Weighted clusters for the spin-1/2 Heisenberg model in a field on the J₁–J₂–J₃ honeycomb lattice, J = (1, 0.5, 0.8), h = 3

Spins 1/2 sit on the infinite J₁–J₂–J₃ honeycomb lattice. Its 2D cell has two sites (A1, A2), and A2(−1,0) is A2 shifted by (−1,0) cells. Each cell's twelve bonds form three symmetry classes:
class 1, J₁ = 1: A1–A2, A1–A2(−1,0), A1–A2(0,−1) (first neighbours, making a connected net)
class 2, J₂ = 0.5: A1–A1(1,0), A1–A1(0,1), A1–A1(1,−1), A2–A2(1,0), A2–A2(0,1), A2–A2(1,−1) (second neighbours, making separate nets)
class 3, J₃ = 0.8: A1–A2(1,−1), A1–A2(−1,1), A1–A2(−1,−1) (third neighbours, making separate nets)
H = Σ J Sᵢ·Sⱼ − h Σ Sᶻᵢ counts each bond once, with h = 3 and ħ = 1. Bound the ground-state energy per site, e.

Bounds are rounded outwards (lower ones down, upper ones up), and a tiny safety margin can shift even round values. Unless stated otherwise, gaps and percentages come from the printed numbers.

Let c₁, c₂, c₃ be the means of ⟨S·S⟩ over each class and m that of ⟨Sᶻ⟩ over the sites. Then e = 1.5 c₁ + 1.5 c₂ + 1.2 c₃ − 3m. Let each bond take the field (5/14)|J| from each end. One bond splits by its total Sᶻ, with levels −0.75, 0.25, −3/28, 17/28 in class 1; −0.375, 0.125, −3/56, 17/56 in class 2; −0.6, 0.2, −3/35, 17/35 in class 3. Term by term, e ≥ −(3/2) × 0.75 − 3 × 0.375 − (3/2) × 0.6 = −3.1500.

Any state bounds e from above. These repeat a unit along the given cell vectors, perhaps with commuting or disjoint gates on top, so that interval arithmetic can evaluate them on the infinite lattice.
optimized unit | repeated by | e ≤
two unentangled spins | (1,0) (0,1) | −0.7166
two spins with 12 commuting gates exp(−iθSᶻSᶻ), one a bond, in local axes | (1,0) (0,1) | −0.7975
one 16-site cluster | (3,−2) (1,2) | −0.7999
one 16-site cluster joined by four 4-site gates | (3,−2) (1,2) | −0.8163

For Anderson's cluster bound, spread one cell's total couplings, 3 for c₁, 3 for c₂, 2.4 for c₃ and −6 for m, over the matching terms in a cluster, to make an operator W. Averaged over its symmetry copies, ⟨W⟩ = 2e in the ground state, so e ≥ λ/2 for its lowest eigenvalue λ. The weights can be tuned, and other terms added with weights that cancel over equivalent places, since neither changes that average. These are six of 50 clusters tried with tuned weights, each the best trade-off of bound and simplicity in its size range, except V, picked as a weaker contrast:
I, A1 with four of its twelve neighbours: A1, A2(−1,0), A2(0,−1), A1(−1,0), A1(0,−1)
II, a triangle with four of its 19 neighbours: A1, A2, A2(1,−1), A1(1,0), A2(0,−1), A1(1,−1), A2(−1,1)
III, a 5-site simplex with four of its 19 neighbours: A1, A2, A1(1,0), A2(0,−1), A2(1,−1), A1(1,−1), A1(0,1), A1(1,1), A1(−1,1)
IV, a square with eight of its 24 neighbours: A1, A1(1,0), A2(0,1), A2(−1,1), A2, A1(0,1), A1(1,−1), A2(−1,2), A2(1,0), A2(−1,0), A1(1,1), A1(−1,1)
V, a 6-site simplex with six of its 18 neighbours: A1, A2, A1(1,0), A2(0,−1), A1(1,−1), A2(1,−1), A1(0,1), A1(0,−1), A2(1,0), A2(−1,0), A1(2,−1), A2(1,−2)
VI, a square with eight of its 24 neighbours and two further sites: A1, A1(1,0), A2(0,1), A2(−1,1), A2, A1(0,1), A1(1,−1), A2(−1,2), A2(1,−2), A1(−1,3), A2(1,0), A2(−1,0), A1(1,1), A1(−1,1)

The table has certified lower bounds on e, with the number of free weights in brackets. The gap is from a row's best bound to the best trial state's energy, relative to that energy's magnitude, 0.8163.
cluster | sites | bonds by class | equal weights | tuned weights | added pair terms | added three-site terms | gap | seconds
I | 5 | 4+4+2 | −1.2001 | −1.0101 (5) | −1.0063 (11) | −1.0001 (24) | 23% | 0.2
II | 7 | 6+7+4 | −1.1092 | −0.9526 (20) | −0.9431 (48) | −0.9381 (129) | 15% | 0.8
III | 9 | 7+12+5 | −1.2437 | −0.9221 (16) | −0.9109 (44) | −0.9038 (149) | 11% | 4
IV | 12 | 11+18+8 | −1.1774 | −0.8990 (12) | −0.8957 (40) | −0.8868 (176) | 8.6% | 39
V | 12 | 12+18+9 | −1.0001 | −0.9475 (4) | −0.9392 (10) | −0.9303 (27) | 14% | 5
VI | 14 | 13+18+8 | −1.2413 | −0.8990 (14) | −0.8895 (50) | not run | 9.0% | 28
On IV, tuned weights close 77% of the gap from −1.1774, added pair terms 0.91% and added three-site terms 2.5%. The 9 sites of III beat the 12 of V by 0.0265.

Number the sites of IV from 1 to 12. Each row's terms share its weight evenly.
for | terms | equal weight | mean in a ground state of that W | tuned weight
c₁ | 1–5, 2–5, 3–6, 4–6 | 12/11 | −0.152 | 1.04
c₁ | 1–10, 2–9, 3–11, 4–12 | 12/11 | 0.076 | 0.7
c₁ | 5–6 | 3/11 | 0.134 | 0.76
c₁ | 9–11, 10–12 | 6/11 | 0.201 | 0.5
c₂ | 1–2, 3–4 | 1/3 | −0.237 | 0.01
c₂ | 1–6, 2–6, 3–5, 4–5 | 2/3 | −0.118 | 0.85
c₂ | 1–7, 2–7, 3–8, 4–8 | 2/3 | 0.124 | 0.12
c₂ | 1–12, 2–11, 3–9, 4–10 | 2/3 | 0.159 | 0.71
c₂ | 5–9, 5–10, 6–11, 6–12 | 2/3 | −0.174 | 1.31
c₃ | 1–4, 2–3 | 0.6 | −0.235 | 0.27
c₃ | 5–7, 6–8 | 0.6 | −0.364 | 0.51
c₃ | 5–11, 5–12, 6–9, 6–10 | 1.2 | −0.394 | 1.62
m | 1, 2, 3, 4 | −2 | 0.243 | −1.24
m | 5, 6 | −1 | −0.324 | −2.7
m | 7, 8 | −1 | 0.459 | −0.29
m | 9, 10, 11, 12 | −2 | 0.440 | −1.77
Equal weights let m be −0.324 on site 5 but 0.459 on the equivalent site 7. Tuning gives these two terms the weights −1.4 and −0.15, and both means become 0.212 in a mixture of the tuned W's lowest states. For total Sᶻ = 2, 3, 4, 5, 6, W's lowest levels are −1.7978, −1.7978, −1.7985, −1.6727, −0.9000, and no other sector goes below the least of them. With these rounded weights, interval Cholesky factorization proves W ≥ −1.7985, so e ≥ −0.8993. The table's −0.8990 comes from a separate certificate, with the weights tuned to seven decimals.

That optimum still tells apart operators that the lattice makes equivalent. Added terms equalize the sets (a), (b) and (c) in turn, each the best of up to four tried, using nine of the 28 further free weights.
set | added terms | mean just before its turn | weight
(a) | Sᶻ₁Sᶻ₃, Sᶻ₂Sᶻ₄ | 0.128 | 0.06
(a) | Sᶻ₁Sᶻ₉, Sᶻ₂Sᶻ₁₀, Sᶻ₄Sᶻ₁₁, Sᶻ₃Sᶻ₁₂ | 0.048 | 0.018
(a) | Sᶻ₇Sᶻ₉, Sᶻ₇Sᶻ₁₀, Sᶻ₈Sᶻ₁₁, Sᶻ₈Sᶻ₁₂ | 0.032 | −0.078
(b) | SˣSˣ + SʸSʸ on 1–2, 3–4 | −0.045 | −0.054
(b) | SˣSˣ + SʸSʸ on 1–6, 2–6, 3–5, 4–5 | 0.001 | 0.046
(b) | SˣSˣ + SʸSʸ on 1–7, 2–7, 3–8, 4–8 | 0.003 | −0.053
(b) | SˣSˣ + SʸSʸ on 1–12, 2–11, 3–9, 4–10 | 0.003 | 0.156
(b) | SˣSˣ + SʸSʸ on 5–9, 5–10, 6–11, 6–12 | −0.001 | −0.095
(c) | Sᶻ₁Sᶻ₅, Sᶻ₂Sᶻ₅, Sᶻ₃Sᶻ₆, Sᶻ₄Sᶻ₆ | 0.025 | 0.042
(c) | Sᶻ₁Sᶻ₁₀, Sᶻ₂Sᶻ₉, Sᶻ₃Sᶻ₁₁, Sᶻ₄Sᶻ₁₂ | 0.015 | −0.173
(c) | Sᶻ₅Sᶻ₆ | 0.028 | 0.224
(c) | Sᶻ₉Sᶻ₁₁, Sᶻ₁₀Sᶻ₁₂ | 0.018 | −0.093
The 16 earlier weights are now 1.101, 0.782, 0.636, 0.481, 0.063, 0.889, 0.162, 0.626, 1.26, 0.311, 0.492, 1.597, −1.358, −2.745, −0.249, −1.648. With this rounding, W ≥ −1.7930, so e ≥ −0.8965, a gain of 0.0028. With unrounded weights, the three steps bring 42.5%, 28.8% and 28.7% of the gain. The table's −0.8957 comes from a separate certificate, with all 40 free weights tuned to seven decimals.

The best lower bound is the table's entry for IV with added three-site terms, whose certificate isn't printed. So −0.8868 ≤ e ≤ −0.8163, which is 0.0997 to 0.1702 below the unentangled state's −0.7166. Diagonalizing 16 sites with periods (3,−2) (1,2) gives an uncertified −0.8394.
uncertified mean | optimum of cluster IV | best trial state | difference × coefficient in e
c₁ | 0.0020 | −0.1778 | −0.2697
c₂ | 0.0464 | 0.2024 | 0.2340
c₃ | −0.2508 | −0.1381 | 0.1352
m | 0.2194 | 0.2291 | −0.0291
The last column adds up to 0.0704, which differs from cluster IV's gap of 0.0705 owing to rounding.

Retuning cluster IV, without added terms, at other values of h gives these bounds, beside its uncertified means:
h | e ≥ | c₁ | c₂ | c₃ | m
0 | −0.5709 | −0.19 | 0.06 | −0.31 | 0.00
1 | −0.6071 | −0.15 | 0.04 | −0.32 | 0.07
2 | −0.7160 | −0.08 | 0.03 | −0.29 | 0.15
4 | −1.1504 | 0.04 | 0.09 | −0.14 | 0.29
5 | −1.4900 | 0.12 | 0.15 | 0.03 | 0.38
7 | −2.4501 | 0.25 | 0.25 | 0.25 | 0.50
Used as a trial state at another h, the original ground state has energy e + (−m)(h − 3), which can't be below that row's bound. Since e ≤ −0.8163, h = 4 gives m ≤ (−1.1504 + 0.8163)/(−1) ≤ 0.335 and h = 1 gives m ≥ (−0.6071 + 0.8163)/2 ≥ 0.104.